The saturation field of a spin-½ Heisenberg strip with three sites, two triangles and two squares per cell

Each cell n ∈ ℤ has spins aₙ, bₙ and cₙ of length ½ (ħ = 1), and

H = H₀ − h Sᶻ_total, with H₀ = Σₙ [aₙ·bₙ + aₙ·cₙ + cₙ·bₙ₊₁ + aₙ·aₙ₊₁ + bₙ·bₙ₊₁ + bₙ·aₙ₊₁].

Bracket h_sat, the least h at which the polarized state is a ground state.

Upper bounds are rounded up.

The polarized state has ⟨H₀⟩ = 1.5 per cell. A magnon (one spin lowered by a step) of momentum k costs an eigenvalue of h + T, where the Hermitian matrix T has

T_aa = −2.5 + cos k, T_bb = −2.5 + cos k, T_cc = −1, T_ab = 0.5 (1 + e^(−ik)), T_ac = 0.5, T_bc = 0.5 e^(−ik).

With u = cos k, det(h + T) = h³ + 2uh² − 6h² + u²h − 7.5uh + 10.25h − 0.5u² + 5.25u − 4.75. This is h(h − 1.5)(h − 2.5) at k = 0 and (h − 3.5)(h² − 4.5h + 3) at k = π. Over all k, the largest root in h occurs at k ≈ 0.817π. Below it a magnon lowers the energy, so h_sat ≥ h₁ ≈ 3.785477.

For each spin let ν = ½ − Sᶻ and β = S⁺. Then, summing the quadratic form over sites, H = const + β†(h + T)β + V, with

V = Σₙ [ν(aₙ)ν(bₙ) + ν(aₙ)ν(cₙ) + ν(cₙ)ν(bₙ₊₁) + ν(aₙ)ν(aₙ₊₁) + ν(bₙ)ν(bₙ₊₁) + ν(bₙ)ν(aₙ₊₁)].

Every part is nonnegative at h₁, so h_sat = h₁ exactly.

For comparison, H is the sum of the translates of

K = (1/2) (a₁·b₁ + a₂·b₂) + a₁·c₁ + c₁·b₂ + a₁·a₂ + b₁·b₂ + b₁·a₂ − h[(1/2) (aᶻ₁ + aᶻ₂ + bᶻ₁ + bᶻ₂) + cᶻ₁],

whose polarized state lies below all its states with 1, 2, 3 and 4 magnons beyond h ≈ 3.823, 3.260, 2.041 and 0.900 respectively (no larger number needs more than the highest of these), so h_sat ≤ 3.823. Adding to K the best terms that cancel between translates gives 3.78548.

With coupling g on bₙ·aₙ₊₁, the cluster c₁…c₃ confirms each h₁ as h_sat to 0.00001:

g | h₁ | reached at
−1 | (9 + √33)/4 ≈ 3.6861 | k = π
0.25 | (9 + √33)/4 ≈ 3.6861 | k = π
0.5 | (9 + √33)/4 ≈ 3.6861 | k = π
1.5 | 4.1297 | k ≈ 0.784π
2 | 4.5572 | k ≈ 0.794π
3 | 5.5045 | k ≈ 0.872π